4 to 18 fermions held together by a logarithmic potential

N identical fermions move in the three-dimensional continuum at zero total momentum, with H = Σpᵢ²/2m + Σv(rᵢⱼ) over all pairs and v(r) = ln r. Units are ħ = m = 1. All have the same spin. Bound the bottom E of the spectrum for N = 4, 6, 10 and 18.

Bounds are rounded outwards (lower ones down, upper ones up), with each boson energy in the summary rounded up. Gaps come from the printed numbers.

Pairs. At zero total momentum H is the sum over pairs of ap² + v with a = 2/N (Hall–Post), so an even pair is above that operator's lowest even level, and an odd pair above its lowest odd one. Here every pair is odd.
Stars. H is also half the sum, over each choice of a central particle, of the others moving independently around it in ap² + v with a = 1/(N − 1) (Lévy-Leblond). They must fill its levels by Pauli's rule. Let Fₙ be the sum of the lowest n states; labels such as 1p count the levels within a partial wave. A spin state with n particles then contributes [(N − n)Fₙ + nFₙ₋₁]/2.
Upper bounds come from determinants of oscillator orbitals, the lowest being exp(−r²/2s), filled in the order x, y, z, xx, xy, xz, yy, …. With Q quanta, their internal kinetic energy is (Q + (3/2)(N − 1))/2s, and their potential energy is a sum of Talmi integrals Iₖ, the means of v in the densities r²ᵏ exp(−r²/2s). As v is concave in r², any tangent α + λr² lies above it, and that solvable problem bounds E from the same side (envelope theory).

N = 4. At a = 1/2 the even and odd levels are at least 0.697 and 1.294. So E ≥ 6 × 1.294 ≥ 7.764. At a = 1/3 the lowest states are at or above 0.495 (1s) and 1.091 (1p ×3), so E ≥ 2 F₃ = 2 × 2.677 ≥ 5.354. The determinant has Q = 3 and ⟨H⟩ = 3.75/s + 6I₁. At s = 1.25, I₀, I₁, … ≈ 0.47639, 0.80972, so ⟨H⟩ ≈ 3.0000 + 4.8583 and E ≤ 7.859. The tangent at r = 2.5 has α ≈ 0.4163 and λ ≈ 0.08000, so E ≤ 6α + 7.5√(8λ) ≤ 8.498.

N = 6. At a = 1/3 the even and odd levels are at least 0.495 and 1.091. So E ≥ 15 × 1.091 ≥ 16.36. At a = 1/5 the lowest states are at or above 0.239 (1s), 0.836 (1p ×3) and 1.042 (2s), so E ≥ 3 F₅ = 3 × 3.789 ≥ 11.36. The determinant has Q = 7 and ⟨H⟩ = 7.25/s + (29/2)I₁ − 5I₂ + (11/2)I₃. At s = 0.967, I₀, I₁, … ≈ 0.3480, 0.6814, 0.8814, 1.024, so ⟨H⟩ ≈ 7.50 + 11.11 and E ≤ 18.61. The tangent at r = 2.37 has α ≈ 0.36289 and λ ≈ 0.089017, so E ≤ 15α + 14.5√(12λ) ≤ 20.43.

N = 10. At a = 1/5 the even and odd levels are at least 0.2396 and 0.8364. So E ≥ 45 × 0.8364 ≥ 37.63. At a = 1/9 the lowest states are at or above −0.0543 (1s), 0.5425 (1p ×3), 0.7488 (2s) and 0.9146 (1d ×5), so E ≥ 5 F₉ = 5 × 5.9804 ≥ 29.90. The determinant has Q = 15 and ⟨H⟩ = 14.25/s + (165/4)I₁ − (45/2)I₂ + (105/4)I₃. At s = 0.633, I₀, I₁, … ≈ 0.1362, 0.4695, 0.6695, 0.8124, so ⟨H⟩ ≈ 22.51 + 25.63 and E ≤ 48.14. The tangent at r = 2 has α ≈ 0.1931 and λ ≈ 0.1250, so E ≤ 45α + 28.5√(20λ) ≤ 53.76.

N = 18. At a = 1/9 the even and odd levels are at least −0.0543 and 0.5425. So E ≥ 153 × 0.5425 ≥ 83.00. At a = 1/17 the lowest states are at or above −0.3723 (1s), 0.2245 (1p ×3), 0.4308 (2s), 0.5967 (1d ×5), 0.7343 (2p ×3) and 0.8675 (1f ×7), so E ≥ 9 F₁₇ = 9 × 9.3884 ≥ 84.49. The determinant has Q = 39 and ⟨H⟩ = 32.25/s + (8325/64)I₁ − (2199/16)I₂ + (7091/32)I₃ − (2195/16)I₄ + (4861/64)I₅. At s = 0.422, I₀, I₁, … ≈ −0.0665564, 0.266777, 0.466777, 0.609634, 0.720745, 0.811654, so ⟨H⟩ ≈ 76.422 + 68.411 and E ≤ 144.84. The tangent at r = 1.79 has α ≈ 0.082216 and λ ≈ 0.15605, so E ≤ 153α + 64.5√(36λ) ≤ 165.46.

Summary. The first bound puts every pair in the even level. The gap is between the best lower bound and the upper one, relative to the trial state's kinetic energy.
N | no Pauli rule | parity | stars | upper bound | gap
4 | 4.182 | 7.764 | 5.354 | 7.859 | 3.2% (parity)
6 | 7.42 | 16.36 | 11.36 | 18.61 | 30% (parity)
10 | 10.78 | 37.63 | 29.90 | 48.14 | 47% (parity)
18 | −8.31 | 83.00 | 84.49 | 144.84 | 79% (stars)
Subtracting the energy of a Gaussian state of as many bosons proves that antisymmetry costs at least 7.764 − 4.326 = 3.438 for N = 4, 16.36 − 7.78 = 8.58 for N = 6, 37.63 − 11.83 = 25.80 for N = 10 and 84.49 + 4.75 = 89.24 for N = 18.